Intermediate Hamiltonians for the arctan-regularized Coulomb potential

In the continuum in three dimensions, H = −½∇² + V(r) in atomic units, with V(r) = −arctan(0.05r)/r. Bound the lowest level E with ℓ = 0 and with ℓ = 1, by splitting off a solvable Coulomb Hamiltonian H₀ and projecting the rest on N functions. Errors, in brackets, are relative to the binding energy.

Bounds are rounded outwards (lower ones down, upper ones up), and the Sturmians' κ and Z in the safe direction. Errors come from the printed numbers; those marked "under" are worst cases, rounded up.

Write H = H₀ + W with W > 0. By Cauchy–Schwarz, W ≥ Σ|i⟩(B⁻¹)ᵢⱼ⟨j| for any N functions, where Bᵢⱼ = ⟨i|1/W|j⟩. Bazley takes H₀'s lowest eigenstates, so the levels are bounded below by those of an N×N matrix, but capped at the first level of H₀ that is left out. Ritz's upper bound uses ⟨i|W|j⟩ in place of B⁻¹. Integrals and eigenvalues are enclosed in interval arithmetic, and errors are measured from the middle of a validated node count's interval. The tables give that matrix's lowest eigenvalue, the cap, and the resulting bounds.

For ℓ = 0, −0.0386211147 < E < −0.0386211146, and the next level is between −0.0282759 and −0.0282758. The base potential −1.6/r leaves W = 1.6/r − arctan(0.05r)/r. H₀'s levels begin −1.28, −0.32 and −32/225, and its first two reduced radial functions are r e^(−8r/5) and (1 − 4r/5)r e^(−4r/5). In the first, ⟨1/W⟩ ≈ 0.609950, whose inverse 1.63948 replaces ⟨W⟩ ≈ 2.51005. For N = 2, with normalized functions, B ≈ [[0.609950, −0.243211], [−0.243211, 2.71346]] and B⁻¹ ≈ [[1.70024, 0.152395], [0.152395, 0.382193]].
N | matrix's lowest | cap | lower | Ritz | lower, next level
1 | 0.3595 | −0.32 | −0.320 (729%) | 1.24 (3310%) | −0.320 (1030%)
2 | 0.00611 | −32/225 | −0.143 (270%) | 0.0309 (180%) | −0.143 (406%)
3 | −0.03242 | −0.08 | −0.0800 (107%) | −0.0280 (28%) | −0.0800 (183%)
4 | −0.038361 | −0.0512 | −0.0512 (33%) | −0.03766 (2.5%) | −0.0512 (81%)
6 | −0.0386928 | −32/1225 | −0.038693 (0.19%) | −0.038575 (0.12%) | −0.028340 (0.23%)
The cap sets the lower bound on E at N = 1, 2, 3 and 4.

The deeper base −1.9/r, tuned for N = 6, has the levels −1.805, −0.45125 and −361/1800. In its lowest state, ⟨1/W⟩ ≈ 0.427417, whose inverse 2.33964 replaces ⟨W⟩ ≈ 3.56003. For N = 2, with normalized functions, B ≈ [[0.4274166, −0.1669706], [−0.1669706, 1.839916]] and B⁻¹ ≈ [[2.42563, 0.220124], [0.220124, 0.563479]].
N | matrix's lowest | cap | lower | Ritz | lower, next level
1 | 0.5346 | −0.45125 | −0.452 (1070%) | 1.76 (4660%) | −0.452 (1500%)
2 | 0.03017 | −361/1800 | −0.201 (420%) | 0.064 (266%) | −0.201 (611%)
3 | −0.02651 | −361/3200 | −0.1129 (192%) | −0.0206 (47%) | −0.1129 (299%)
4 | −0.03717 | −0.0722 | −0.0722 (87%) | −0.0359 (7.0%) | −0.0722 (155%)
6 | −0.0386808 | −361/9800 | −0.038681 (0.16%) | −0.038582 (0.10%) | −0.0369 (31%)
The cap sets the lower bound on E at N = 1, 2, 3 and 4.

Bound Coulomb states are not complete, but the Sturmians Sₙ, which are r e^(−κr) times Laguerre polynomials orthonormal in the weight 1/r, are. With a base −Z/r, they make H₀ + ½κ² diagonal, with entries κ(n + 1) − Z for n = 0, 1, …. Projecting W on Sₙ/r then proves E ≥ −½κ² if that diagonal plus B⁻¹ is positive, and no omitted entry is negative. Any Z ≥ 1.6 keeps W positive, and Z is taken about as large as the omitted entries allow. The Ritz column uses its own κ, at which −½κ² is its result, with a safety margin of 0.00002%. For N = 1, κ = 0.8 and Z = 1.6 give the entries −0.8 and 0, and B⁻¹ ≈ 1.53645 lifts the first to 0.74. For N = 2, κ = 0.534 and Z = 1.6 give the entries −1.066, −0.532 and 0.002. Then B ≈ [[0.664802, −0.0304096], [−0.0304096, 0.710953]], and the sum [[0.441156, 0.0644656], [0.0644656, 0.877320]] has determinant 0.38.
N | κ | Z | lower | Sturmian Ritz | time
1 | 0.8 | 1.6 | −0.320 (729%) | −0.0237 (39%) | 0.1 s
2 | 0.534 | 1.6 | −0.143 (270%) | −0.0348 (9.9%) | 0.3 s
3 | 0.4 | 1.6 | −0.0800 (107%) | −0.03795 (1.7%) | 0.5 s
4 | 0.32 | 1.6 | −0.0512 (33%) | −0.038572 (0.13%) | 0.8 s
6 | 0.2779248628 | 1.94 | −0.03862111469 (under 3×10⁻⁷%) | −0.0386211055 (0.000024%) | 1.4 s
From below, six Sturmians beat the best result with six bound states.

For ℓ = 1, −0.0324230813 < E < −0.0324230812, and the next level is between −0.02425154 and −0.02425153. With the base −1.6/r, H₀'s levels begin −0.32, −32/225 and −0.08, and its first two reduced radial functions are r²e^(−4r/5) and (1 − 4r/15)r²e^(−8r/15). In the first, ⟨1/W⟩ ≈ 2.213401, whose inverse 0.451793 replaces ⟨W⟩ ≈ 0.590473. For N = 2, with normalized functions, B ≈ [[2.213401, −0.9329901], [−0.9329901, 6.665705]] and B⁻¹ ≈ [[0.480120, 0.0672018], [0.0672018, 0.159428]].
N | matrix's lowest | cap | lower | Ritz | lower, next level
1 | 0.1318 | −32/225 | −0.143 (341%) | 0.271 (936%) | −0.143 (490%)
2 | −0.00943 | −0.08 | −0.0800 (147%) | 0.0029 (109%) | −0.0800 (230%)
3 | −0.02981 | −0.0512 | −0.0512 (58%) | −0.0274 (15%) | −0.0512 (111%)
4 | −0.0323894 | −8/225 | −0.0356 (9.8%) | −0.03221 (0.66%) | −0.0356 (47%)
6 | −0.032423496 | −0.02 | −0.03242350 (0.0013%) | −0.03242266 (0.0013%) | −0.0242529 (0.0056%)
The cap sets the lower bound on E at N = 1, 2, 3 and 4.

The deeper base −2/r, tuned for N = 6, has the levels −0.5, −2/9 and −1/8. In its lowest state, ⟨1/W⟩ ≈ 1.351534, whose inverse 0.739900 replaces ⟨W⟩ ≈ 0.950306. For N = 2, with normalized functions, B ≈ [[1.351534, −0.5333549], [−0.5333549, 3.782802]] and B⁻¹ ≈ [[0.783494, 0.110468], [0.110468, 0.279930]].
N | matrix's lowest | cap | lower | Ritz | lower, next level
1 | 0.2399 | −2/9 | −0.223 (588%) | 0.451 (1490%) | −0.223 (820%)
2 | 0.01265 | −1/8 | −0.1250 (286%) | 0.0304 (194%) | −0.125 (415%)
3 | −0.02390 | −0.08 | −0.0800 (147%) | −0.0199 (39%) | −0.0800 (230%)
4 | −0.031478 | −1/18 | −0.0556 (71%) | −0.0307 (5.3%) | −0.0556 (129%)
6 | −0.032423226 | −1/32 | −0.03242323 (0.00046%) | −0.03242291 (0.00053%) | −0.0313 (29%)
The cap sets the lower bound on E at N = 1, 2, 3 and 4.

With Sturmians, the entries are κ(n + 2) − Z. For N = 1, κ = 0.534 and Z = 1.6 give the entries −0.532 and 0.002, and B⁻¹ ≈ 1.41072 lifts the first to 0.88. For N = 2, κ = 0.4 and Z = 1.6 give the entries −0.8, −0.4 and 0. Then B ≈ [[0.741545, −0.0672605], [−0.0672605, 0.817057]], and the sum [[0.558681, 0.111847], [0.111847, 0.833112]] has determinant 0.45.
N | κ | Z | lower | Sturmian Ritz | time
1 | 0.534 | 1.6 | −0.143 (341%) | −0.0222 (32%) | 0.1 s
2 | 0.4 | 1.6 | −0.0800 (147%) | −0.0299 (7.8%) | 0.3 s
3 | 0.32 | 1.6 | −0.0512 (58%) | −0.03205 (1.2%) | 0.6 s
4 | 0.267 | 1.6 | −0.0357 (10%) | −0.032409 (0.043%) | 0.8 s
6 | 0.2546490968 | 2.03 | −0.03242308126 (under 2×10⁻⁷%) | −0.0324230741 (0.000022%) | 1.4 s
From below, six Sturmians beat the best result with six bound states.